A one-dimensional cluster A₂B₂C with contact forces

The real line holds two bosons A of mass 9, two bosons B of mass 1 and one particle C of mass 1. H = Σpᵢ²/2mᵢ + Σgᵢⱼδ(xᵢ − xⱼ) over ten pairs (ħ = 1), where g(AA) = −1, g(AB) = −1, g(AC) = −2, g(BB) = −1 and g(BC) = 1. Is A₂B₂C stable, and where is the bottom E of its spectrum?

Decimal bounds, including those on the margin of stability, are rounded outwards (lower ones down, upper ones up). Percentages come from the printed bounds.

A pair of reduced mass μ has the cusp exp(−κ|x|), with κ = −μg: κ(AA) = 1 × 9/2 = 9/2, κ(AB) = 1 × 9/10 = 9/10, κ(AC) = 2 × 9/10 = 9/5, κ(BB) = 1 × 1/2 = 1/2 and κ(BC) = −1 × 1/2 = −1/2. So A₂ is bound at −½ × 9/2 × 1 = −9/4, AB is bound at −½ × 9/10 × 1 = −9/20, AC is bound at −½ × 9/5 × 2 = −9/5 and B₂ is bound at −½ × 1/2 × 1 = −1/4.

Hall–Post: the internal kinetic energy is the sum of the pairs' relative ones with weights (mᵢ + mⱼ)/21, and each weight divides that pair's energy. Dropping the BC repulsion leaves E ≥ −(9/4)/(6/7) − 4 × (9/20)/(10/21) − 2 × (9/5)/(10/21) − (1/4)/(2/21) = −1659/100 = −16.5900.

Barta: E is at least the least Hψ/ψ of any positive ψ. The product ψ of the ten cusps cancels every δ, and decays in each gap at the rate a = Σκ of the pairs spanning it. With vᵢ = −∂ᵢ ln ψ/mᵢ, the 16 orderings up to reflection have
ordering | a | v | Hψ/ψ = −Σ½mv² | probability, rounded to sum to 1
AABBC | 81/10, 36/5, 27/5, 13/5 | −9/10, 1/10, 9/5, 14/5, 13/5 | −1261/100 | 0.0265
AABCB | 81/10, 36/5, 27/5, 9/5 | −9/10, 1/10, 9/5, 18/5, 9/5 | −1341/100 | 0.0383
AACBB | 81/10, 36/5, 13/5, 9/5 | −9/10, 1/10, 23/5, 4/5, 9/5 | −1621/100 | 0.0796
ABABC | 81/10, 81/10, 27/5, 13/5 | −9/10, 0, 3/10, 14/5, 13/5 | −227/20 | 0.0236
ABACB | 81/10, 81/10, 27/5, 9/5 | −9/10, 0, 3/10, 18/5, 9/5 | −243/20 | 0.0340
ABBAC | 81/10, 81/10, 71/10, 13/5 | −9/10, 0, 1, 1/2, 13/5 | −173/20 | 0.0179
ABBCA | 81/10, 81/10, 71/10, 81/10 | −9/10, 0, 1, −1, 9/10 | −829/100 | 0.0058
ABCAB | 81/10, 81/10, 81/10, 9/5 | −9/10, 0, 0, 7/10, 9/5 | −747/100 | 0.0227
ABCBA | 81/10, 81/10, 81/10, 81/10 | −9/10, 0, 0, 0, 9/10 | −729/100 | 0.0025
ACABB | 81/10, 71/10, 13/5, 9/5 | −9/10, 1, 1/2, 4/5, 9/5 | −721/100 | 0.0807
ACBAB | 81/10, 71/10, 81/10, 9/5 | −9/10, 1, −1, 7/10, 9/5 | −847/100 | 0.0259
BAABC | 9/5, 81/10, 27/5, 13/5 | −9/5, −7/10, 3/10, 14/5, 13/5 | −1153/100 | 0.1061
BAACB | 9/5, 81/10, 27/5, 9/5 | −9/5, −7/10, 3/10, 18/5, 9/5 | −1233/100 | 0.1532
BABAC | 9/5, 81/10, 71/10, 13/5 | −9/5, −7/10, 1, 1/2, 13/5 | −883/100 | 0.0807
BACAB | 9/5, 81/10, 81/10, 9/5 | −9/5, −7/10, 0, 7/10, 9/5 | −153/20 | 0.0511
BBAAC | 9/5, 13/5, 71/10, 13/5 | −9/5, −4/5, −1/2, 1/2, 13/5 | −757/100 | 0.2514
The least value, in AACBB, proves E ≥ −1621/100 = −16.2100. The probabilities go as 1/Πa, halved for ABCBA and BACAB with no separate mirror image, and averaging with their unrounded values gives E ≤ −10.1300.

The v need not be a gradient. Squaring ∂ᵢ + mᵢvᵢ proves E ≥ −max Σ½mv² whenever the separation speeds of two neighbours, before and after their exchange, add up to at least −2g: 2 for AA, 2 for AB, 4 for AC, 2 for BB and −2 for BC. The optimum rounds to this, with v reversed and negated in mirror images.
ordering | v | Σ½mv²
AABBC | −0.86, 0.14, 1.6, 2.6, 2.18 | 10.4526
AABCB | −0.85, 0.15, 1.93, 2.95, 1.37 | 10.50465
AACBB | −0.8, 0.2, 3.51, 0.49, 1.49 | 10.45015
ABABC | −0.93, −0.14, 0.4, 2.56, 2.29 | 10.5207
ABACB | −0.92, 0.18, 0.4, 3.14, 1.41 | 10.46885
ABBAC | −1.02, −0.19, 0.81, 0.65, 2.65 | 10.4404
ABBCA | −1.03, 0, 1, −0.98, 1.02 | 10.43605
ABCAB | −1.07, 0.08, −0.36, 0.9, 1.8 | 10.48505
ABCBA | −1.08, 0.02, 0, −0.02, 1.08 | 10.498
ACABB | −1.1, 0.06, 0.75, 1.02, 2.02 | 10.53845
ACBAB | −1.04, 0.68, −0.88, 0.85, 1.82 | 10.39305
BAABC | −1.88, −0.67, 0.33, 2.43, 2.54 | 10.45555
BAACB | −1.57, −0.67, 0.33, 3.42, 1.31 | 10.4488
BABAC | −1.94, −0.77, 0.69, 0.59, 2.87 | 10.4728
BACAB | −1.76, −0.91, 0, 0.91, 1.76 | 10.5505
BBAAC | −2.05, −1.05, −0.51, 0.49, 3.33 | 10.44785
In BAACB, for instance, BA has 0.9 + 1.1 = 2 with ABACB, AA has 2 × 1 = 2, AC has 3.09 + 0.91 = 4 with BACAB and CB has −2.11 + 0.11 = −2 with BAABC. Hence E ≥ −10.5505.

For an upper bound, let the rate in a gap depend freely on the two groups that it separates: a = 8.3 for A–AB₂C, 1.7 for B–A₂BC, 2.9 for C–A₂B₂, 6.6 for A₂–B₂C, 8.4 for AB–ABC, 7.8 for AC–AB₂, 2.7 for B₂–A₂C and 5.1 for BC–A₂B.
ordering | probability, rounded to sum to 1 | v | Σ½mv² | contacts Σga
AABBC | 0.0278 | −83/90, 17/90, 1.5, 2.2, 2.9 | 11.74 | −8.3 − 6.6 − 5.1 + 2.9 = −17.1
AABCB | 0.0475 | −83/90, 17/90, 1.5, 3.4, 1.7 | 12.34 | −8.3 − 6.6 + 5.1 + 1.7 = −8.1
AACBB | 0.0897 | −83/90, 17/90, 3.9, 1, 1.7 | 13.54 | −8.3 − 13.2 + 2.7 − 1.7 = −20.5
ABABC | 0.0219 | −83/90, −0.1, 11/30, 2.2, 2.9 | 11.06 | −8.3 − 8.4 − 5.1 + 2.9 = −18.9
ABACB | 0.0373 | −83/90, −0.1, 11/30, 3.4, 1.7 | 11.66 | −8.3 − 8.4 − 10.2 + 1.7 = −25.2
ABBAC | 0.0143 | −83/90, −0.1, 0.6, 49/90, 2.9 | 9.551 | −8.3 − 8.4 − 7.8 − 5.8 = −30.3
ABBCA | 0.0050 | −83/90, −0.1, 0.6, −0.5, 83/90 | 7.964 | −8.3 − 8.4 + 7.8 − 16.6 = −25.5
ABCAB | 0.0226 | −83/90, −0.1, 0, 67/90, 1.7 | 7.771 | −8.3 + 8.4 − 16.8 − 1.7 = −18.4
ABCBA | 0.0023 | −83/90, −0.1, 0, 0.1, 83/90 | 7.664 | −8.3 + 8.4 + 8.4 − 8.3 = 0.2
ACABB | 0.0759 | −83/90, 0.5, 17/30, 1, 1.7 | 7.342 | −16.6 − 15.6 − 2.7 − 1.7 = −36.6
ACBAB | 0.0244 | −83/90, 0.5, −0.6, 67/90, 1.7 | 8.071 | −16.6 + 7.8 − 8.4 − 1.7 = −18.9
BAABC | 0.1068 | −1.7, −67/90, 11/30, 2.2, 2.9 | 11.17 | −1.7 − 8.4 − 5.1 + 2.9 = −12.3
BAACB | 0.1822 | −1.7, −67/90, 11/30, 3.4, 1.7 | 11.77 | −1.7 − 8.4 − 10.2 + 1.7 = −18.6
BABAC | 0.0698 | −1.7, −67/90, 0.6, 49/90, 2.9 | 9.658 | −1.7 − 8.4 − 7.8 − 5.8 = −23.7
BACAB | 0.0553 | −1.7, −67/90, 0, 67/90, 1.7 | 7.878 | −1.7 − 16.8 − 16.8 − 1.7 = −37
BBAAC | 0.2172 | −1.7, −1, −17/30, 49/90, 2.9 | 8.929 | −1.7 − 2.7 − 7.8 − 5.8 = −18
The unrounded entries give E ≤ −10.2665, and sums of 3, 8 and 24 such functions, with identical particles told apart and then symmetrized, give −10.2884, −10.3198 and −10.3381 (2.9 s).

Against E ≤ −10.3381, relative gaps are 60% for Hall–Post, 57% for Barta and 1.2% for the unrounded v, whose bound is −10.4667 (40 ms). Dropping the BC repulsion lowers that to −12.552. Uncertified, the optimum's multipliers (and the trial state) give probability 0.186 (0.202) to BBAAC, 0.209 (0.188) to BAACB and 0.108 (0.108) to BAABC, the trial state's three likeliest orderings, while ⟨δ⟩ is 5.35 (5.45) for AA, 1.43 (1.44) for AB, 2.63 (2.57) for AC, 1.00 (1.00) for BB and 0.83 (0.90) for BC.

The same bound on the fragments gives thresholds of at least −8.9287 for B + A₂BC, at least −8.4537 for B₂ + A₂C, at least −6.5244 for C + A₂B₂, at least −3.8623 for BC + A₂B, at least −3.3439 for AC + AB₂, at least −2.5000 for A₂ + B₂C, at least −2.3701 for A + AB₂C and at least −2.3190 for AB + ABC. So A₂B₂C is stable, by at least 1.4094, or about 14% of |E|.